A lower bound worked in full for HPNPH, (3e, 3o)

The model geometry is C2, with these bond lengths in Å: each P–N 1.61; P1–H1, P2–H2 1.44. Angles: P2–N–P1 144°, H1–P1–N 98°. Dihedral: P2–N–P1–H1 −156°. H is the Coulomb Hamiltonian of 3 electrons in the 3 natural orbitals of a ²A CASSCF/cc-pVDZ solution, with 18 inner orbitals (10 a, 8 b) kept full.

Orbitals (C2 labels; main atomic weights):
1 (b): π(P–N); N 2p 54%, P 3p 43%
2 (a): nonbonding; P 3p 92%
3 (b): π*(P–N); P 3p 57%, N 2p 43%

With E_pq = Σ_σ a†_pσ a_qσ, and leaving out the constant energy of the nuclei and inner orbitals, H = Σ h_pq E_pq + ½ Σ (pq|rs)(E_pq E_rs − δ_qr E_ps). The integrals below, rounded to whole millihartrees (mEh), define this finite model, whose lower bounds say nothing about the continuum. Those not related to them by permutation symmetry are zero.
h₁₁ = −1118, h₂₂ = −804, h₃₃ = −808, h₁₃ = 139
(11|11) = 408, (22|22) = 289, (33|33) = 379, (11|22) = 292, (11|33) = 384, (22|33) = 292
(12|12) = 59, (13|13) = 105, (23|23) = 72
(11|13) = −104, (12|23) = 60, (13|33) = −91

Enclose its lowest doublet energy E by a trial state and a certificate short enough to check.

Energy bounds are rounded outwards (lower ones down, upper ones up), and floors on eigenvalues and the certificate's constant are rounded down. Gaps come from the printed energies.

The determinant Φ with occupations |210⟩ has E₀ = 2h₁₁ + h₂₂ + (11|11) + 2(11|22) − (12|12) = −2107. These orthogonal functions have its spin:
E₃₁²Φ/2, with coupling to Φ (13|13) = 105, lies −2h₁₁ + 2h₃₃ − (11|11) + (33|33) − 2(11|22) + 2(22|33) + (12|12) − (23|23) = 578 above it
E₃₂E₂₁Φ, with squared norm 2 and coupling to Φ h₁₃ + (11|13) + (12|23) = 95
On Φ and these, H − E₀ has the lower triangle [0; 105, 578; 95, −72, 670]. The coefficients 1, −0.19, −0.15 give E ≤ −2107 − 36.5632/1.0811 ≤ −2140.82. Full CI, which is numerically exact, gives E ≤ −2146.808, so the correlation energy E₀ − E is 39.808 mEh.

On 3 electrons, H is a sum over pairs of K = (h + h′)/2 + v, where h and h′ act on the pair's two electrons and v is their repulsion. A doublet has on average 1.5 singlet and 1.5 triplet pairs. Each costs at least K's lowest eigenvalue for its spin (the D condition). The normalized pair 11 has 2×(−1118)/2 + 408 = −710.0, and 12 has (−1118 − 804)/2 + 292 ± 59. Here are K's blocks, as rounded lower triangles, each with a floor on its eigenvalues that was proved by exact elimination.
Singlet 11, 13, 22, 33: [−710.0; −48.8, −474.0; 59.0, 84.9, −515.0; 105.0, −30.4, 72.0, −429.0] ≥ −760.6
Singlet 12, 23: [−610.0; 129.5, −442.0] ≥ −680.4
Triplet 12, 23: [−728.0; −9.5, −586.0] ≥ −728.7
Triplet 13: −684.0
So E ≥ −1.5×760.6 − 1.5×728.7 ≥ −2234.0, a gap of 219% of the correlation energy.

Holes give the Q condition. The full shell has the Fock elements F₁₁ = −1118 + 408 + 2×292 − 59 + 2×384 − 105 = 478, F₂₂ = −804 + 289 + 2×292 − 59 + 2×292 − 72 = 522, F₃₃ = −808 + 379 + 2×384 − 105 + 2×292 − 72 = 746 and F₁₃ = −116, and the energy tr(h + F) = −984. Its 3 holes have −F for h and the same repulsion, and form 1.5 singlet and 1.5 triplet pairs.
Singlet 11, 13, 22, 33: [−70.0; −65.1, −123.0; 59.0, 84.9, −233.0; 105.0, −46.7, 72.0, −367.0] ≥ −427.0
Singlet 12, 23: [−149.0; 118.0, −270.0] ≥ −342.2
Triplet 12, 23: [−267.0; 2.0, −414.0] ≥ −414.1
Triplet 13: −333.0
So E ≥ −984 − 1.5×427.0 − 1.5×414.1 ≥ −2245.7, a gap of 248%.

Subtracting squares first does better. Let γ_pq = ⟨E_pq⟩ and Γ_pq,rs = Σ_στ ⟨a†_pσ a†_qτ a_sτ a_rσ⟩ = Γ_qp,sr = Γ_rs,pq in a real state, so that ⟨H⟩ = Σ h_pq γ_pq + ½ Σ (pr|qs) Γ_pq,rs. ‖B‖² is ⟨B†B⟩ summed over any spin components, P†_pq = a†_p↑a†_q↓ + a†_q↑a†_p↓ (one term if p = q), and σ_pq = a†_p σ a_q with Pauli's matrices.
s₁ = ‖P†₁₂ + 0.34P†₂₃‖² = 2.2312 − γ₁₁ − 1.1156γ₂₂ − 0.1156γ₃₃ − 0.68γ₁₃ + Γ₁₂,₁₂ + Γ₁₂,₂₁ + 0.1156Γ₂₃,₂₃ + 0.1156Γ₂₃,₃₂ + 0.68Γ₁₂,₂₃ + 0.68Γ₁₂,₃₂
s₂ = ‖P†₁₃ − 0.63P†₁₁ − 0.14P†₃₃‖² = 2.4165 − 1.3969γ₁₁ − 1.0196γ₃₃ + 1.54γ₁₃ + 0.19845Γ₁₁,₁₁ + Γ₁₃,₁₃ + Γ₁₃,₃₁ + 0.0098Γ₃₃,₃₃ − 1.26Γ₁₁,₁₃ + 0.0882Γ₁₁,₃₃ − 0.28Γ₁₃,₃₃
s₃ = ‖P†₂₂ + 0.82P†₁₁ + 0.19P†₃₃‖² = 1.7085 − 0.6724γ₁₁ − γ₂₂ − 0.0361γ₃₃ + 0.3362Γ₁₁,₁₁ + 0.5Γ₂₂,₂₂ + 0.01805Γ₃₃,₃₃ + 0.82Γ₁₁,₂₂ + 0.1558Γ₁₁,₃₃ + 0.19Γ₂₂,₃₃
s₄ = ‖σ₁₃ − 0.21σ₃₁ − 0.17σ₂₂‖² = 0.1323γ₁₁ + 0.0867γ₂₂ + 3γ₃₃ − 2.0882Γ₁₃,₁₃ − 1.0441Γ₁₃,₃₁ − 0.0867Γ₂₂,₂₂ + 1.26Γ₁₁,₃₃ + 0.5372Γ₁₂,₂₃ + 0.2686Γ₁₂,₃₂

In ⟨H⟩ − 57.8s₁ − 71.1s₂ − 53.7s₃ − 59.4s₄, these coefficients change:
constant: −2.2312×57.8 − 2.4165×71.1 − 1.7085×53.7 ≥ −392.53
γ₁₁: −1118 + 57.8 + 1.3969×71.1 + 0.6724×53.7 − 0.1323×59.4 ≈ −932.63
γ₂₂: −804 + 1.1156×57.8 + 53.7 − 0.0867×59.4 ≈ −690.97
γ₃₃: −808 + 0.1156×57.8 + 1.0196×71.1 + 0.0361×53.7 − 3×59.4 ≈ −905.09
γ₁₃: 278 + 0.68×57.8 − 1.54×71.1 = 207.81
Γ₁₁,₁₁: 204 − 0.19845×71.1 − 0.3362×53.7 ≈ 171.84
Γ₁₂,₁₂: 292 − 57.8 = 234.2
Γ₁₂,₂₁: 59 − 57.8 = 1.2
Γ₁₃,₁₃: 384 − 71.1 + 2.0882×59.4 ≈ 436.94
Γ₁₃,₃₁: 105 − 71.1 + 1.0441×59.4 ≈ 95.92
Γ₂₂,₂₂: 144.5 − 0.5×53.7 + 0.0867×59.4 ≈ 122.8
Γ₂₃,₂₃: 292 − 0.1156×57.8 ≈ 285.32
Γ₂₃,₃₂: 72 − 0.1156×57.8 ≈ 65.32
Γ₃₃,₃₃: 189.5 − 0.0098×71.1 − 0.01805×53.7 ≈ 187.83
Γ₁₁,₁₃: −208 + 1.26×71.1 ≈ −118.41
Γ₁₁,₂₂: 59 − 0.82×53.7 ≈ 14.97
Γ₁₁,₃₃: 105 − 0.0882×71.1 − 0.1558×53.7 − 1.26×59.4 ≈ 15.52
Γ₁₂,₂₃: 120 − 0.68×57.8 − 0.5372×59.4 ≈ 48.79
Γ₁₂,₃₂: −0.68×57.8 − 0.2686×59.4 ≈ −55.26
Γ₁₃,₃₃: −182 + 0.28×71.1 ≈ −162.09
Γ₂₂,₃₃: 72 − 0.19×53.7 ≈ 61.8
Sharing each, unrounded, among its equal moments gives new integrals, and a new K.
Singlet 11, 13, 22, 33: [−588.96; −10.26, −386.00; 14.97, 84.85, −445.37; 15.52, −41.14, 61.80, −529.42] ≥ −592.77
Singlet 12, 23: [−576.40; 48.72, −447.39] ≥ −592.74
Triplet 12, 23: [−578.80; 0.07, −578.03] ≥ −578.81
Triplet 13: at least −577.84
So E ≥ −392.53 − 1.5×592.77 − 1.5×578.81 = −2149.90, a gap of 7.8%, and with the short trial state −2149.90 ≤ E ≤ −2140.82.

What each square buys, with the weights optimized afresh each time:
square | E ≥ with those up to it | E ≥ with all but it
s₁ | −2187.3 | −2206.0
s₂ | −2173.3 | −2181.4
s₃ | −2161.4 | −2170.8
s₄ | −2149.9 | −2161.4

A semidefinite program over all squares of aa, a†a† and a†a (DQG) certifies −2149.67 (a gap of 7.2%, in 0.04 s). Adding T1 and T2′, the sums of two squares of cubic operators whose three-electron terms cancel, gives −2146.809 (exact but for rounding).